An infinite capped chair honeycomb sheet of BH, with a cell of 5.4 bohr and model ions

The sheet has two axes of 5.4 bohr at 120°, and each cell holds B at ±(1/3, 2/3, 0.5) and H at ±(1/3, 2/3, 2.7), given as two fractions of those axes and a height z in bohr. The atoms are clamped model ions, with Z = 3, r_c = 0.9 for B, and Z = 1, r_c = 0 for H (a bare nucleus). They repel as point charges, and attract an electron by −Z[erf(2r/r_c + 2) + erf(2r/r_c − 2)]/2r. Electrons, N = 8 per cell, move in all of three-dimensional space with kinetic energy p²/2 and repulsion 1/r (atomic units). Bound the ground-state energy per cell, e, in the limit of large periodic supercells.

Bounds are rounded outwards (lower ones down, upper ones up). Gaps and percentages come from the printed numbers.

From below. Replace the repulsion by erf(r/s)/r with s = 1.6, which is smaller and has a positive Fourier transform. Its energy then lies above its tangent at any reference charge (Onsager). Neutralize each ion by Gaussian clouds ∝ exp(−r²/w²), with the charges B 1.6 (w = 1.7) + 1.4 (w = 2.3); H 0.6 (w = 0.53) + 0.4 (w = 1.6). The electrons become independent, and a cloud of charge q adds q erf(r/√(w² + s²))/r to its ion's potential, which makes it short-ranged:

r | 0.5 | 1 | 2 | 3 | 4
B | 0.69 | −0.60 | −0.40 | −0.098 | −0.021
H | −1.4 | −0.45 | −0.070 | −0.010 | −0.0014

The constants per cell are −N/(s√π) = −2.821 for the electrons' self-energy, −3.681 for the clouds', and 2.332 from the leftover repulsions Σqq′ erfc(d/√(w² + w′² + s²))/d between sites at distance d. They come from these pairs, at unrounded d:

pair | d | number per cell | energy
B–H | 2.200 | 2 | 0.708
B–B | 3.274 | 3 | 1.264
B–H | 4.468 | 6 | 0.101
B–B | 5.400 | 6 | 0.198
H–H | 5.400 | 6 | 0.002
others | – | – | 0.059

Neumann walls can only lower the levels, so cut space at a centred slab of thickness 14. Outside it the potential exceeds −0.0011, so nothing there lies below the Fermi level, −0.183. Each screened ion's potential is negative from the walls on, so adding its mirror images lowers the potential inside and makes it periodic. Those bands are certified with 1909 cosine and plane waves, where a Schur complement for the others costs 0.041, and on 169 k-points, where concavity in k costs 0.014. With both allowances they sum to at least −3.078, and the occupied ones, with all but the farthest waves' part of that complement, are:

band | near k = 0 | sampled range | electrons | energy
1 | −0.727 | −0.727 to −0.511 | 2 | −1.234
2 | −0.446 | −0.476 to −0.403 | 2 | −0.863
3 | −0.217 | −0.318 to −0.206 | 2 | −0.530
4 | 0.031 | −0.255 to 0.031 | 1.56 | −0.337
5 | 0.070 | −0.219 to 0.070 | 0.44 | −0.089
The energies total −3.053. Concavity, the farthest waves and rounding take off another 0.025.

From above. Take Bloch orbitals that vanish on the walls (1818 waves, periodic parts frozen around each of 49 k-points). Confining the electric field to the slab can only raise its energy (Thomson), which bounds the electrostatics by an Ewald sum over mirror images, whose cores only repel. The freezing damps exchange at separation r by no more than a factor 1 − (r/18)², and what lies beyond is negative and dropped.

trial state | kinetic | ions and Hartree ≤ | exchange ≤ | e ≤ | time
unpolarized | 3.849 | −6.517 | −2.316 | −4.98 | 33 s

The lower bound depends on the clouds as follows, each with its own s. The sums list the three constants in the order above, and gaps are relative to the trial state's exchange energy.

clouds | s | constants + bands | e ≥ | gap to −4.98, over 2.316 | time
points (w = 0) | 2.2 | −2.052 − 5.129 + 0.744 − 1.845 | −8.29 | 143% | 64 s
B 3 (w = 2); H 1 (w = 0.91) | 1.6 | −2.821 − 3.675 + 2.272 − 3.026 | −7.25 | 98% | 64 s
B 1.6 (w = 1.7) + 1.4 (w = 2.3); H 0.6 (w = 0.53) + 0.4 (w = 1.6) | 1.6 | −2.821 − 3.681 + 2.332 − 3.078 | −7.25 | 98% | 64 s

At fixed clouds, s trades two losses, measured here in the best trial state: the dropped repulsion erfc(r/s)/r, mirror images included, and the energy of the density's fluctuations about its mean.

s | dropped repulsion | fluctuations | constants + bands | e ≥
0.72 | 0.209 | 4.14 | −6.269 − 4.291 + 1.605 − 0.794 | −9.75
1.1 | 0.485 | 2.16 | −4.103 − 4.032 + 1.848 − 1.451 | −7.74
1.6 | 1.03 | 1.13 | −2.821 − 3.681 + 2.332 − 3.078 | −7.25
2 | 1.62 | 0.747 | −2.257 − 3.408 + 2.854 − 4.695 | −7.51
2.4 | 2.35 | 0.527 | −1.881 − 3.152 + 3.500 − 6.572 | −8.11

The walls can also be moved in. The spreads are the electrons' uncertified rms z.

slab | potential outside ≥ | e ≥ (Neumann) | spread | e ≤ (Dirichlet) | spread
11 | −0.022 | −7.27 | 1.94 | −4.96 | 1.91
12 | −0.0082 | −7.26 | 1.93 | −4.97 | 1.94
14 | −0.0011 | −7.25 | 1.91 | −4.98 | 1.96

So −7.25 ≤ e ≤ −4.98, a gap of 0.284 per electron. Per cell it is 98% of the trial exchange energy and 46% of the upper bound's size. Narrowing the slab to 11 costs 0.02 below and 0.02 above. At s = 1.6 the two losses make up 45.4% and 49.8% of the gap, and the band sum's allowances 2.4%, which leaves 2.4% for the rest.